An expectation value from energy bounds for a quartic potential on the line

(a) A particle on the line has H = −d²/dx² + V with V = 9x⁴ + x²/4 − |x|/4 (ħ²/2m = 1). E₀ is its lowest energy. Enclose ⟨|x|⟩₀, the average in the eigenstate of energy E₀.
(b) As in (a), with V = 9x⁴ + x²/2 − |x|/4.
(c) As in (a), with V = 9x⁴ + 2x² − |x|/4.

Bounds are rounded outwards (lower ones down, upper ones up). Gaps and percentages come from the rounded numbers as printed.

(a) The ground state has no node, so work among even states. By symmetry all formulas are written for x > 0.

If H + λO ≥ e, then E₀ + λ⟨O⟩₀ ≥ e. With an upper bound on E₀, each sign of λ bounds ⟨O⟩₀ from one side. Here O = x. The state ψ = e^(−a²x²/2) has ⟨xⁿ⁺²⟩/⟨xⁿ⟩ = (n + 1)/(2a²) and ⟨x⟩ = 1/(√π·a), and kinetic energy a²/2. So ⟨H⟩ = a²/2 + 27/(4a⁴) + 1/(8a²) − 1/(4√π·a), which has a minimum near a = 1.73, and a = 5/3 gives E₀ ≤ 25/18 + 2187/2500 + 9/200 − 3/(20√π) < 2.225. That decimal is used below.

For real W(x), integrating ‖ψ′ + Wψ‖² by parts gives H = A†A + U, with A = d/dx + W and U = V + W′ − W² (W(0) = 0 leaves no boundary term). As A†A ≥ 0, H ≥ inf U, and a number lies under U if the difference can be written with no negative term.

With λ = 7, V becomes 9x⁴ + x²/4 + 27x/4. For W = 15x/4,
  W′ = 15/4 and W² = 225x²/16
  U = 9x⁴ − 221x²/16 + 27x/4 + 15/4
  U − 15/4 = 9x⁴ − 221x²/16 + 27x/4 = 9x²(x − 2/3)² + 12x(x − 3/4)² + 3x²/16 ≥ 0
so H + 7O ≥ 15/4 = 3.75. Hence ⟨O⟩₀ ≥ (15/4 − 2.225)/7 = 61/280 > 0.217.

With λ = −7, V becomes 9x⁴ + x²/4 − 29x/4. For W = 3x² − x/4,
  W′ = 6x − 1/4 and W² = 9x⁴ − 3x³/2 + x²/16
  U = 3x³/2 + 3x²/16 − 5x/4 − 1/4
  U + 21/32 = 3x³/2 + 3x²/16 − 5x/4 + 13/32 = (x − 1/2)²(3x/2 + 13/8) + x²/16 ≥ 0
so H − 7O ≥ −21/32 > −0.657. Hence ⟨O⟩₀ ≤ (−21/32 − 2.225)/(−7) = 461/1120 < 0.412.

So 0.217 ≤ ⟨|x|⟩₀ ≤ 0.412, a gap of 80% of the observable's standard deviation (0.244). Numerically (uncertified) ⟨|x|⟩₀ ≈ 0.3382. On the same scale the lower bound misses it by 50%, and the upper by 30%.

(b) The state ψ = e^(−a²x²/2) has ⟨xⁿ⁺²⟩/⟨xⁿ⟩ = (n + 1)/(2a²) and ⟨x⟩ = 1/(√π·a), and kinetic energy a²/2. So ⟨H⟩ = a²/2 + 27/(4a⁴) + 1/(4a²) − 1/(4√π·a), which has a minimum near a = 1.74, and a = 5/3 gives E₀ ≤ 25/18 + 2187/2500 + 9/100 − 3/(20√π) < 2.270. That decimal is used below.

With λ = 8, V becomes 9x⁴ + x²/2 + 31x/4. For W = 13x/3 − 4x²/3,
  W′ = 13/3 − 8x/3 and W² = 16x⁴/9 − 104x³/9 + 169x²/9
  U = 65x⁴/9 + 104x³/9 − 329x²/18 + 61x/12 + 13/3
  U − 33/8 = x(x − 11/20)²(65x/9 + 39/2) + (79/80)(x − 5/12)² + 3x/400 + 85/2304 ≥ 0
so H + 8O ≥ 33/8 = 4.125. Hence ⟨O⟩₀ ≥ (33/8 − 2.27)/8 = 371/1600 > 0.231.

With λ = −3, V becomes 9x⁴ + x²/2 − 13x/4. For W = 41x²/20 + 21x/20,
  W′ = 41x/10 + 21/20 and W² = 1681x⁴/400 + 861x³/200 + 441x²/400
  U = 1919x⁴/400 − 861x³/200 − 241x²/400 + 17x/20 + 21/20
  U − 51/50 = (x − 2/3)²(1919x²/400 + 251x/120 + 29/720) + (1/72)(x − 14/15)² ≥ 0
so H − 3O ≥ 51/50 = 1.02. Hence ⟨O⟩₀ ≤ (51/50 − 2.27)/(−3) = 5/12 < 0.417.

So 0.231 ≤ ⟨|x|⟩₀ ≤ 0.417, a gap of 77% of the observable's standard deviation (0.243). Numerically (uncertified) ⟨|x|⟩₀ ≈ 0.3363. On the same scale the lower bound misses it by 43%, and the upper by 33%.

(c) The state ψ = e^(−a²x²/2) has ⟨xⁿ⁺²⟩/⟨xⁿ⟩ = (n + 1)/(2a²) and ⟨x⟩ = 1/(√π·a), and kinetic energy a²/2. So ⟨H⟩ = a²/2 + 27/(4a⁴) + 1/a² − 1/(4√π·a), which has a minimum near a = 1.79, and a = 7/4 gives E₀ ≤ 49/32 + 1728/2401 + 16/49 − 1/(7√π) < 2.497. That decimal is used below.

With λ = 9, V becomes 9x⁴ + 2x² + 35x/4. For W = 14x/3 − 4x²/3,
  W′ = 14/3 − 8x/3 and W² = 16x⁴/9 − 112x³/9 + 196x²/9
  U = 65x⁴/9 + 112x³/9 − 178x²/9 + 73x/12 + 14/3
  U − 14/3 = 65x⁴/9 + 112x³/9 − 178x²/9 + 73x/12 = x(x − 1/2)²(65x/9 + 35/3) + 8x(x − 5/8)² + x²/12 + x/24 ≥ 0
so H + 9O ≥ 14/3 > 4.666. Hence ⟨O⟩₀ ≥ (14/3 − 2.497)/9 = 6509/27000 > 0.241.

With λ = −4, V becomes 9x⁴ + 2x² − 17x/4. For W = 9x²/4 + 41x/40,
  W′ = 9x/2 + 41/40 and W² = 81x⁴/16 + 369x³/80 + 1681x²/1600
  U = 63x⁴/16 − 369x³/80 + 1519x²/1600 + x/4 + 41/40
  U − 73/72 = (x − 2/3)²(63x²/16 + 51x/80 + 1/40) + 39x²/1600 ≥ 0
so H − 4O ≥ 73/72 > 1.013. Hence ⟨O⟩₀ ≤ (73/72 − 2.497)/(−4) = 3337/9000 < 0.371.

So 0.241 ≤ ⟨|x|⟩₀ ≤ 0.371, a gap of 55% of the observable's standard deviation (0.237). Numerically (uncertified) ⟨|x|⟩₀ ≈ 0.3253. On the same scale the lower bound misses it by 36%, and the upper by 19%.